Bounds from closed walks for the attractive Hubbard model on the two-leg ladder at n = 1

Spin-½ electrons move on an infinite one-dimensional lattice with sites A and B in each cell. Each cell's bonds, with the far end's cell offset in brackets, are of two types:
  α (legs): A–A(1), B–B(1), with t = 1
  β (rungs): A–B, with t = 2
Each site has three bonds.

  H = −Σ_bonds t T_ij + Σ_sites U d_i,

with T_ij = Σ_σ (c†_iσ c_jσ + h.c.), n_i = n_i↑ + n_i↓ and d_i = n_i↑ n_i↓. Here U = −6. There is n = 1 electron per site, and e is the ground-state energy per site. What do closed walks prove about e and ⟨d⟩?

Bounds are rounded outwards (lower ones down, upper ones up). Gaps come from the printed bounds, as does the percentage after “at least”, which is rounded down.

The Langer–Mattis bound. The lattice is bipartite, so averaging over particle–hole conjugation makes every ⟨n_iσ⟩ = ½. Then b_iσ = (2n_i,−σ − 1)c_iσ has {b, b†} = 1 and ⟨{c, b†}⟩ = 0, so c and b obey Pauli's principle as two orbitals would. Since d = (c†b + b†c)/4 + n_σ/2, H is quadratic in them apart from U/4 per site, and a level ε of the hopping matrix gives the block [[ε, −0.75], [−0.75, 0]] for each spin. Filling the negative levels gives
  e ≥ −1.5 − avg √(ε² + 2.25),
where avg is the mean over that matrix's spectrum. The Fermi sea in a staggered potential ±Δ, averaged over its sign, has ⟨d_i⟩ = ¼ + m_i², m_i being its staggered shift of ⟨n_i↑⟩. With |U|m² ≥ 2Δm − Δ²/|U|,
  e ≤ −1.5 + Δ²/6 − avg √(ε² + Δ²).

At wave number k the levels solve ε² + (4 cos k)ε − 2 + 2 cos 2k = 0. Let w count the walks of j steps to each site, weighted by the product of their t. Then Σw², averaged over the start, is M_2j = avg ε^2j.
  From A (and likewise B), by j:
    1: 2 on B; 1 on A(−1), A(1). Σw² = 6.
    2: 6 on A; 4 on B(−1), B(1); 1 on A(−2), A(2). Σw² = 70.
    3: 20 on B; 15 on A(−1), A(1); 6 on B(−2), B(2); 1 on A(−3), A(3). Σw² = 924.
    4: 70 on A; 56 on B(−1), B(1); 28 on A(−2), A(2); 8 on B(−3), B(3); 1 on A(−4), A(4). Σw² = 12870.
    5: 252 on B; 210 on A(−1), A(1); 120 on B(−2), B(2); 45 on A(−3), A(3); 10 on B(−4), B(4); 1 on A(−5), A(5). Σw² = 184756.
    6: 924 on A; 792 on B(−1), B(1); 495 on A(−2), A(2); 220 on B(−3), B(3); 66 on A(−4), A(4); 12 on B(−5), B(5); 1 on A(−6), A(6). Σw² = 2704156.
So M_2 = 6, M_4 = 70, M_6 = 924, M_8 = 12870, M_10 = 184756 and M_12 = 2704156.

In x = ε², the square root has negative even derivatives and positive odd ones. So Gauss's quadrature overestimates its mean, and Radau's, with an extra node at x = 0, underestimates it.
  One Gauss node, at M_2: e ≥ −1.5 − √(6 + 2.25) ≥ −4.3723.
  One Radau node, at M_4/M_2 = 35/3 with weight M_2²/M_4 = 18/35, and Δ = 2.3: −1.5 + 529/600 − (17/35) × 2.3 − (18/35)√(35/3 + 5.29) gives e ≤ −3.8532.
More nodes are zeros of the orthogonal polynomials P_(j+1) = εP_j − a_j P_(j−1), with a_j = 6, 17/3, 161/51, 12723/2737, ≈3.5343, ≈4.3985. Numbers marked ≈ are rounded from exact fractions, which the later steps use. An equation with ≈ has rounded coefficients, and the nodes solve the exact one. Each sum is of weight × square root, and its bound is certified from unrounded values.
  Gauss, to M_6: 17x² − 252x + 322 = 0 at 1.41234 and 13.41119; 0.61766 × 1.91372 + 0.38234 × 3.95742 ≈ 2.69511, so e ≥ −4.1952.
  Radau, to M_8, Δ = 2.3: 161x² − 3135x + 11781 = 0 at 5.08670 and 14.38535; 0.35999 × 2.30000 + 0.34487 × 3.22129 + 0.29514 × 4.43569 ≈ 3.24805, so e ≤ −3.8663.
  Gauss, to M_10: 4241x³ − 97570x² + 532521x − 283910 = 0 at 0.59668, 7.55039 and 14.85929; 0.48131 × 1.68721 + 0.27289 × 3.13056 + 0.24580 × 4.13634 ≈ 2.68308, so e ≥ −4.1831.
  Radau, to M_12, Δ = 2.3: x³ − 27.405x² + 211.21x − 388.8 ≈ 0 at 2.68390, 9.54676 and 15.17425; 0.29800 × 2.30000 + 0.27262 × 2.82381 + 0.22162 × 3.85185 + 0.20776 × 4.52374 ≈ 3.24873, so e ≤ −3.8670.
Walks of 16 steps give −4.1818 ≤ e ≤ −3.8670, and of 24 or 32 steps give −4.1815 ≤ e ≤ −3.8671, in <0.1 s. By Radau's rule the lower formula is at most −4.1814.

Anderson's bound instead spreads one cell of H − μN over equivalent terms of an operator h on the sites A0 B0 A1 B1 A2 B2, numbered from 1, and takes its lowest level over all particle numbers. Sites are named by position, so B1 is site B of cell 1. The best weights, at μ = −2.91, round to
  h = −2(T_13 + T_24 + T_35 + T_46)/4 − 0.63(T_12 + T_56)/2 − 1.37 T_34 − 3.05(d_1 + d_2 + d_5 + d_6)/4 − 8.95(d_3 + d_4)/2 + 1.4(n_1 + n_2 + n_5 + n_6)/4 + 4.42(n_3 + n_4)/2.
With 0, 1, 2, … electrons the lowest levels are about 0.00, −0.38, −1.81, −1.81, −2.16, −2.01, −2.355, −2.07, −2.29, −1.99, −2.06, −0.68, −0.36. The proved minimum gives e ≥ [−2.3546 − 2.91 × 2]/2 = −4.0873.
Below, U varies, and the best bounds' gap is relative to U/2 minus the upper bound.
U | Langer–Mattis | cluster | upper bound | gap
−1.5 | −2.4653 | −2.4473 | −2.3807 | 4.1%
−3 | −2.9987 | −2.9502 | −2.8112 | 11%
−6 | −4.1815 | −4.0873 | −3.8671 | 25%
−12 | −6.8018 | −6.6848 | −6.4810 | 42%
−24 | −12.4656 | −12.3742 | −12.2474 | 51%
The cluster is better in every row. At large |U| the two formulas tend to U/2 − 12/|U| and U/2 − 6/|U|.

At U = −6, a matrix-product state of bond dimension 100 improves the upper bound to −4.0528, so at least 59% of the gap between the two 32-step bounds lies on the upper side. Thus −4.0873 ≤ e ≤ −4.0528. The lower bound comes from the cluster, as worked above. Since e is concave in U with slope ⟨d⟩, the chord to U = −3 gives ⟨d⟩ ≥ (−2.9502 + 4.0528)/3 ≥ 0.367, and that to U = −12 gives ⟨d⟩ ≤ (−4.0528 + 6.6848)/6 ≤ 0.439. Uncertified, the lower formula's slope is 0.413, and the best trial state has 0.405.